Counting the levels of a Song–Lin-type potential for charmonium

In the continuum in three dimensions, H = −0.625∇² + V(r), in GeV and GeV⁻¹, for two quarks of mass 1.6, with V(r) = −0.9/√r + 0.5√r. For E = 1.9, 1.6 and 1.3, limit the number N(ℓ) of levels below E with angular momentum ℓ, and the total Σ(2ℓ + 1)N(ℓ).

Limits and their constants are rounded outwards to the digits shown (lower ones down, upper ones up), before being turned into whole counts. The tables' limits and the percentages come from the printed numbers.

In t = ln r, N(ℓ) counts the levels of −d²/dt² − q below −λ², where λ = ℓ + ½ and q = r²(E − V)/0.625. At E = 1.9, q = 0.16(9r^(3/2) + 19r² − 5r^(5/2)), which peaks at r ≈ 11 and vanishes at 17.9. As q ≤ 99.49 ≤ 10.5², only ℓ ≤ 9 can count (Hardy). Each nodal interval needs its own share of ∫q₊^p dt, where q₊ = max(q, 0) (Bargmann for p = 1, otherwise Glaser–Martin–Grosse–Thirring):
∫q₊ dt ≈ 125.93, times 1/2, gives N ≤ 62.97/λ
∫q₊² dt ≈ 8459.2, times 3/16, gives N ≤ 1586.1/λ³
∫q₊⁴ dt ≈ 5.7830×10⁷, times 945/8192, gives N ≤ 6672000/λ⁷
∫√q₊ dt ≈ 19.494, times 2/π, gives N ≤ 12.42, as V is monotonic (Calogero–Cohn)
Solvable wells in t, with y ∝ r^b, give both limits. Morse's c + A(2y − y²) has ⌈(√A − √(λ² − c))/|b| − ½⌉ levels. A negative count means none. Interval arithmetic proves:
(a) Aimed at ℓ = 0, y = (r/11)^(3/2) allows q ≥ −1.29 + 87(2y − y²), so N ≥ ⌈5.718 − 2√(λ² + 1.29)/3⌉.
(b) Aimed at ℓ = 0, y = (r/11)^(5/4) allows q ≤ 100(2y − y²), so N ≤ ⌈7.500 − 4λ/5⌉.
The table has the three integral limits that depend on λ, which are to be rounded down, and the lettered ones, which are to be rounded up. Then come the range that all the limits prove, Calogero and Cohn's included, and the true N from a validated node count.
ℓ | p=1 | p=2 | p=4 | (a) | (b) | proved | N
0 | 125.94 | 12700 | 855000000 | 4.89 | 7.10 | 5–8 | 6
1 | 41.98 | 470 | 391000 | 4.46 | 6.30 | 5–7 | 5
2 | 25.2 | 102 | 11000 | 3.88 | 5.50 | 4–6 | 5
3 | 17.992 | 36.994 | 1040 | 3.26 | 4.70 | 4–5 | 4
4 | 13.994 | 17.5 | 179 | 2.62 | 3.90 | 3–4 | 3
5 | 11.5 | 9.54 | 43.9 | 1.97 | 3.10 | 2–4 | 3
6 | 9.69 | 5.78 | 13.7 | 1.31 | 2.30 | 2–3 | 2
7 | 8.40 | 3.76 | 4.999 | 0.66 | 1.50 | 1–2 | 2
8 | 7.41 | 2.59 | 2.09 | 0.0009 | 0.70 | 1 | 1
9 | 6.63 | 1.85 | 0.96 | −0.67 | −0.10 | 0 | 0
The total, 207, is bracketed by 5 + 15 + 20 + 28 + 27 + 22 + 26 + 15 + 17 = 175 and 8 + 21 + 30 + 35 + 36 + 44 + 39 + 30 + 17 = 260. For ℓ ≤ 9, Bargmann alone allows 1200, and all the integrals 543. Numerically, as λ rises from ½, N drops at λ ≈ 1.19, 2.86, 4.48, 6.08, 7.65 and 9.20. These have Σλ ≈ 31.46 and Σλ³ ≈ 1566, which are 50% and 99% of their Lieb–Thirring limits, 62.97 and 1586.1.

At E = 1.6, q = 0.16(9r^(3/2) + 16r² − 5r^(5/2)), which peaks at r ≈ 8.6 and vanishes at 13.6. As q ≤ 52.15 ≤ 7.5², only ℓ ≤ 6 can count. The integrals are about 66.625, 2343.4, 4398400 and 14.271, so N ≤ 33.32/λ, 439.4/λ³, 507400/λ⁷ and 9.09.
(a) Aimed at ℓ = 0, y = (r/8.6)^(3/2) allows q ≥ −1.25 + 52(2y − y²), so N ≥ ⌈4.307 − 2√(λ² + 1.25)/3⌉.
(b) Aimed at ℓ = 0, y = (r/8.6)^(5/4) allows q ≤ 53(2y − y²), so N ≤ ⌈5.325 − 4λ/5⌉.
ℓ | p=1 | p=2 | p=4 | (a) | (b) | proved | N
0 | 66.7 | 3520 | 65000000 | 3.49 | 4.93 | 4–5 | 4
1 | 22.3 | 131 | 29700 | 3.05 | 4.13 | 4–5 | 4
2 | 13.4 | 28.2 | 832 | 2.48 | 3.33 | 3–4 | 3
3 | 9.52 | 10.3 | 78.9 | 1.85 | 2.53 | 2–3 | 2
4 | 7.41 | 4.83 | 13.6 | 1.21 | 1.73 | 2 | 2
5 | 6.06 | 2.65 | 3.34 | 0.56 | 0.93 | 1 | 1
6 | 5.13 | 1.60 | 1.04 | −0.09 | 0.13 | 0–1 | 0
The total, 74, is bracketed by 4 + 12 + 15 + 14 + 18 + 11 = 74 and 5 + 15 + 20 + 21 + 18 + 11 + 13 = 103.

At E = 1.3, q = 0.16(9r^(3/2) + 13r² − 5r^(5/2)), which peaks at r ≈ 6.3 and vanishes at 10.0. As q ≤ 25.63 ≤ 5.5², only ℓ ≤ 4 can count. The integrals are about 33.166, 572.77, 259610 and 10.151, so N ≤ 16.59/λ, 107.4/λ³, 29950/λ⁷ and 6.47.
(a) Aimed at ℓ = 0, y = (r/6.3)^(3/2) allows q ≥ −0.36 + 25(2y − y²), so N ≥ ⌈17/6 − 2√(λ² + 0.36)/3⌉.
(b) Aimed at ℓ = 0, y = (r/6.3)^(5/4) allows q ≤ 26(2y − y²), so N ≤ ⌈3.580 − 4λ/5⌉.
ℓ | p=1 | p=2 | p=4 | (a) | (b) | proved | N
0 | 33.2 | 860 | 3840000 | 2.31 | 3.18 | 3–4 | 3
1 | 11.1 | 31.9 | 1760 | 1.75 | 2.38 | 2–3 | 2
2 | 6.64 | 6.88 | 49.1 | 1.11 | 1.58 | 2 | 2
3 | 4.74 | 2.51 | 4.66 | 0.46 | 0.78 | 1 | 1
4 | 3.69 | 1.18 | 0.81 | −0.20 | −0.02 | 0 | 0
The total, 26, is bracketed by 3 + 6 + 10 + 7 = 26 and 4 + 9 + 10 + 7 = 30.